A lower bound on the ⁴S° energy of Hf⁶⁷⁺ from three moments of the distance between electrons

In Hf⁶⁷⁺, N = 5 electrons move around a fixed nucleus of charge Z = 72. In atomic units their nonrelativistic Hamiltonian is H = Σ h_i + Σ 1/r_ij, with h = −½∇² − Z/r and the second sum over the 10 pairs. We bound E, the lowest energy with total spin S = 3/2, orbital angular momentum L = 0 and odd parity, in the continuum and not just in a basis set. H conserves those and the z components of S and L, so we fix them all. States and levels of H always mean those of this sector. Working is shown rounded, but the final bounds have been verified in interval arithmetic from the exact integrals. Bounds on E are rounded outwards, and the windows between them come from the printed numbers. Some other working uses unrounded values, so its last digits may not match, and a number printed as zero may only be small.

Shells and pairs
The levels of h are −Z²/2n², which is −2592 for the K shell (1s) and −648 for the L shell (2s and 2p). Call everything orthogonal to them external, or X. There h ≥ −Z²/18 = −288.0. The lowest occupation of the shells is K²L³, with a one-electron energy of −(11/8)Z² = −7128. Its only ⁴S° term comes from the configuration 1s² 2p³.

The mean of any function of r₁₂ in a pair state is a combination of the direct and exchange radial integrals F^k and G^k of its k-th Legendre component. For Z = 1 these are:
integral | r₁₂ | 1/r₁₂ | 1/r₁₂²
F⁰(1s,1s) | 35/16 | 5/8 | 2/3
F⁰(1s,2s) | 1007/162 | 17/81 | 0.09007
G⁰(1s,2s) | −896/19683 | 16/729 | 512/10935
F⁰(1s,2p) | 2549/486 | 59/243 | 0.08833
G¹(1s,2p) | −896/2187 | 112/2187 | 256/3645
F⁰(2s,2s) | 2167/256 | 77/512 | 4/105
F⁰(2s,2p) | 2001/256 | 83/512 | 17/420
G¹(2s,2p) | −837/256 | 45/512 | 3/56
F⁰(2p,2p) | 1815/256 | 93/512 | 11/210
F²(2p,2p) | −165/256 | 45/512 | 2/21

They scale as 1/Z, Z and Z². Here are the pair states at Z = 72, with the mean number of pairs that the ⁴S° term has in each.
pair | number | integrals | ⟨r₁₂⟩ | ⟨1/r₁₂⟩ | ⟨1/r₁₂²⟩
1s² ¹S | 1 | F⁰ | 0.03038 | 45.00 | 3456
1s2s ¹S | 0 | F⁰ + G⁰ | 0.08570 | 16.69 | 709.6
1s2s ³S | 0 | F⁰ − G⁰ | 0.08697 | 13.53 | 224.2
1s2p ¹P° | 3/2 | F⁰ + (1/3)G¹ | 0.07095 | 18.71 | 579.3
1s2p ³P° | 9/2 | F⁰ − (1/3)G¹ | 0.07474 | 16.25 | 336.5
2s² ¹S | 0 | F⁰ | 0.1176 | 10.83 | 197.5
2s2p ¹P° | 0 | F⁰ + (1/3)G¹ | 0.09342 | 13.78 | 302.4
2s2p ³P° | 0 | F⁰ − (1/3)G¹ | 0.1237 | 9.562 | 117.3
2p² ¹S | 0 | F⁰ + (2/5)F² | 0.09489 | 15.61 | 469.0
2p² ³P | 3 | F⁰ − (1/5)F² | 0.1003 | 11.81 | 172.8
2p² ¹D | 0 | F⁰ + (1/25)F² | 0.09811 | 13.33 | 291.3
The pairs 2s² ¹S and 2p² ¹S have the same symmetry. The element between them, −G¹(2s,2p)/√3, is 0.02622 for r₁₂ and −3.654 for 1/r₁₂.

The upper bound
Summed over the pairs, the repulsion is 45.00 + (3/2)·18.71 + (9/2)·16.25 + 3·11.81 = 181.6, so the hydrogenic state has the energy −6946.4. With Z − q in place of Z in its orbitals, it has −(11/8)(Z² − q²) + 2.523(Z − q). That is least at q = 0.917, and gives E ≤ −6947.5. Hydrogenic orbitals with the separate charges 71.6 for 1s and 69.7 for 2p give E ≤ −6948.4.

A first lower bound
Bazley's inequality says that 1/r₁₂ ≥ Π(Π r₁₂ Π)⁻¹Π for any projector Π on pair states. For each pair we may choose Π according to where the other electrons are, since that commutes with everything that acts on the pair. Take Π to project on the KK, KL or LL pair states, whichever makes the number of K electrons 2. The resulting Hamiltonian conserves the occupation of the shells. With two K electrons, each pair within the K and L shells keeps a repulsion of 1/⟨r₁₂⟩. The exception is 2s² ¹S with 2p² ¹S, whose 2 × 2 matrix has to be inverted. That gives them 9.064 and 11.23, with −2.504 between them. All other pairs keep nothing.

In K²L³ the repulsion kept is 32.91 + (3/2)·14.09 + (9/2)·13.38 + 3·9.974 = 144.2, which gives an energy of −6983.8. In K²L²X, the K and L electrons must have spin 1. Of such terms, 1s² 2s 2p ³P° keeps the least repulsion, 32.91 + (1/2)·11.67 + (3/2)·11.50 + (1/2)·14.09 + (3/2)·13.38 + 8.084 = 91.2. In the same way, each other occupation that occurs in the sector has a floor under its energy.
occupation | one-electron energy ≥ | lowest term | repulsion kept | floor
K²L²X | −6768.0 | 1s² 2s 2p ³P° | 91.2 | −6676.8
K²LX² | −6408.0 | 1s² 2s ²S | 56.0 | −6352.0
KL⁴ | −5184.0 | – | 0 | −5184.0
KL³X | −4824.0 | – | 0 | −4824.0
KL²X² | −4464.0 | – | 0 | −4464.0
L⁵ | −3240.0 | – | 0 | −3240.0
L⁴X | −2880.0 | – | 0 | −2880.0
L³X² | −2520.0 | – | 0 | −2520.0
Of the remaining occupations that symmetry doesn't rule out, K²X³ has the lowest floor, −6015.1.
Every floor is higher, so E ≥ −6983.9.

Spending the spare energy
The other occupations have energy to spare, and we can trade it for more repulsion in the lowest one. Write V = 1/r₁₂, W = Π(Π r₁₂ Π)⁻¹Π and Q = 1 − Π. Bazley's inequality loses Δ = ΠVΠ − W. For any operator Y, expanding (1 − r₁₂Y)†V(1 − r₁₂Y) ≥ 0 gives V ≥ Y + Y† − Y†r₁₂Y. With Y = (1 − τ)W + τVΠ, that is V ≥ ΠVΠ − (1 − τ)²Δ + τ(QVΠ + ΠVQ). The last term takes the pair out of Π, and we remove it by completing a square with any κ > 0:
V ≥ ΠVΠ − (1 − τ)²Δ − τ²σ²/κ − κQ, where σ² = ΠV²Π − (ΠVΠ)².
The best τ is Δκ/(Δκ + σ²), which recovers τΔ. In return, a pair that is outside Π now attracts with strength κ. We use this only where the other electrons' shells are those of K²L³ less a pair in Π, with its own κ and τ for KK, KL and LL pairs, and keep Bazley's inequality elsewhere.

For example, 1s2p ³P° has Δ = 16.25 − 1/0.07474 = 2.87 and σ² = 336.5 − 16.25² = 72.4. For small κ a class of pairs recovers about κΔ²/σ². Summed over the pairs:
pairs | Δ | σ² | Δ²/σ²
KK | 12.1 | 1431 | 0.10
KL | 19.9 | 670 | 0.59
LL | 5.52 | 99.8 | 0.30

Each other occupation pays for every pair whose removal leaves the same shells as removing a pair from K²L³. Its spare energy, the height of its floor above −6983.8, has to cover both that payment and the gain in the bound.
occupation | spare energy | payment
K²L²X | 307.0 | 2κ_KL + 2κ_LL
K²LX² | 631.8 | κ_LL
KL⁴ | 1800 | 4κ_KK + 6κ_KL
KL³X | 2160 | κ_KK + 3κ_KL
KL²X² | 2520 | κ_KL
L⁵ | 3744 | 10κ_KK
L⁴X | 4104 | 4κ_KK
L³X² | 4464 | κ_KK

The occupation with the least to spare for each payment is K²L²X. A unit of its spare energy buys at first 0.59/2 = 0.29 from KL pairs or 0.30/2 = 0.15 from LL pairs. It pays nothing for KK pairs, so only the other occupations limit κ_KK. We optimize the prices in several forms, to two digits, and note which occupation has the least left over.
form | κ_KK | κ_KL | κ_LL | least left over | gain
all equal | 71 | 71 | 71 | K²L²X | 22.4
only KK pairs | 370 | 0 | 0 | L⁵ | 9.2
only KK and KL pairs | 230 | 140 | 0 | K²L²X | 24.0
only KK and LL pairs | 370 | 0 | 140 | K²L²X | 14.0
all free | 290 | 97 | 42 | K²L²X | 27.2

The proof
KK pairs: σ²/κ is 1431/290 = 4.93, so take τ = 0.71 ≈ 12.1/(12.1 + 4.93). The loss is 0.29²·12.1 + 0.71²·4.93 = 3.50.
KL pairs: σ²/κ is 670/97 = 6.90, so take τ = 0.74 ≈ 19.9/(19.9 + 6.90). The loss is 0.26²·19.9 + 0.74²·6.90 = 5.12.
LL pairs: σ²/κ is 99.8/42 = 2.38, so take τ = 0.70 ≈ 5.52/(5.52 + 2.38). The loss is 0.30²·5.52 + 0.70²·2.38 = 1.66.
So K²L³ keeps a repulsion of 181.6 − 10.2 = 171.4, for an energy of −6956.6. After paying, the lowest other floors are −6676.8 − 2·97 − 2·42 = −6954.8 for K²L²X, −5184.0 − 4·290 − 6·97 = −6926.0 for KL⁴ and −6352.0 − 42 = −6394.0 for K²LX².

Result
−6956.7 ≤ E ≤ −6948.4. The window of 8.3 is 4.6% of the hydrogenic state's repulsion, where Bazley's inequality alone left 35.5. For comparison, we try the hydrogenic states of six other terms, each at its best q. Two come out below our window, and the higher of those is 1s² 2s 2p² ⁴P. It has a repulsion of 2.390Z, so with q = 0.869 its energy is at most −6956.9. That proves that the lowest ⁴S° state lies at least 0.2 above the lowest ⁴P state.